Inner projections for two electrons on a sphere, with screened Coulomb repulsion

Two electrons on the surface of a sphere in ℝ³ have H = −½(∇₁² + ∇₂²) + V, with V = 3/(0.25r + r³) along the chord r, for unit radius. E is the lowest level of symmetry ¹P°, whose states are functions of r times z₁ + z₂.

Bounds are rounded outwards (lower ones down, upper ones up). Gaps come from the printed numbers.

Write the state as f(r) times the free state with orbital momenta 0 and 1. On f, H = 1 + K + V, and means ⟨…⟩ have the weight r(4 − r²) on [0, 2]. Here Krᵏ = ¼k(k + 4) rᵏ − k² rᵏ⁻², so Kr = −1/r + (5/4)r and Kr² = −4 + 3r². Its levels are 0, 3, 8, … ⟨Krᵏ⟩ = 0 and ⟨r⟩ = 16/15 give ⟨r⁻¹⟩ = 4/3, ⟨r²⟩ = 4/3, ⟨r³⟩ = 64/35, ⟨r⁴⟩ = 8/3, ⟨r⁵⟩ = 256/63, ⟨r⁶⟩ = 32/5 and ⟨r⁷⟩ = 1024/99.

Schwarz's inequality gives V ≥ |g⟩⟨g|/⟨g²/V⟩ for any g. Choosing g = (K − ε)f makes this weaker repulsion solvable: it lifts as many of K's levels above ε as the quadratic form G = ⟨fg⟩ + ⟨g²/V⟩ has negative directions. Try f = 1 + 12r, with Kf = −12/r + 15r and 1/V = (0.25r + r³)/3:
⟨f²⟩ = ⟨1 + 24r + 144r²⟩ = 1 + 128/5 + 192 = 1093/5
⟨f Kf⟩ = ⟨−12/r − 144 + 15r + 180r²⟩ = −16 − 144 + 16 + 240 = 96
⟨(0.25r + r³)f²⟩ = ⟨(1/4)r + 6r² + 37r³ + 24r⁴ + 144r⁵⟩ = 4/15 + 8 + 2368/35 + 64 + 4096/7 = 10876/15
⟨(0.25r + r³)f Kf⟩ = ⟨−3 − 36r − (33/4)r² − 99r³ + 15r⁴ + 180r⁵⟩ = 538
⟨(0.25r + r³)(Kf)²⟩ = ⟨36/r + 54r − (1215/4)r³ + 225r⁵⟩ = 48 + 288/5 − 3888/7 + 6400/7 = 16256/35.
So G ≈ 250.82 − 577.27ε + 241.69ε², negative from 0.571 to 1.817. Hence E − 1 ≥ 1.817.

At ε = 1.954, one level must be lifted:
f = 1 − 9.1r − 9.8r²
g = 9.1/r + 37.246 + 6.4064r − 10.2508r²
⟨fg⟩ ≈ ⟨9.1/r − 45.564 − 421.7122r − 433.5598r² + 30.49956r³ + 100.4578r⁴⟩ ≈ −737.679
⟨g²/V⟩ ≈ ⟨6.900833/r + 56.48977 + 152.9251r + 250.1808r² + 441.0736r³ + 85.94188r⁴ − 232.097r⁵ − 43.78048r⁶ + 35.0263r⁷⟩ ≈ 737.071.
G ≈ −0.608 < 0, so E − 1 ≥ 1.954. Bazley's projection on 1, 2, 4, 8 and 16 of K's eigenfunctions gives 1.431, 1.929, 1.96356, 1.96394 and 1.963992.

Building f from the first n of 1, r, r², …, with Rayleigh–Ritz in the same, encloses E − 1. Gaps are relative to V's shift of this level, about 1.96.
n | lower | upper | gap | time
2 | 1.83 | 2.11 | 14% | 50 ms
3 | 1.954 | 1.967 | 0.66% | 10 ms
4 | 1.96378 | 1.96413 | 0.018% | 20 ms
6 | 1.964019 | 1.964097 | 0.0040% | 20 ms
8 | 1.96408498 | 1.96408581 | 4.2×10⁻⁵% | 40 ms
12 | 1.9640857679 | 1.9640857715 | 1.8×10⁻⁷% | 60 ms
So 2.9640857679 ≤ E ≤ 2.9640857715.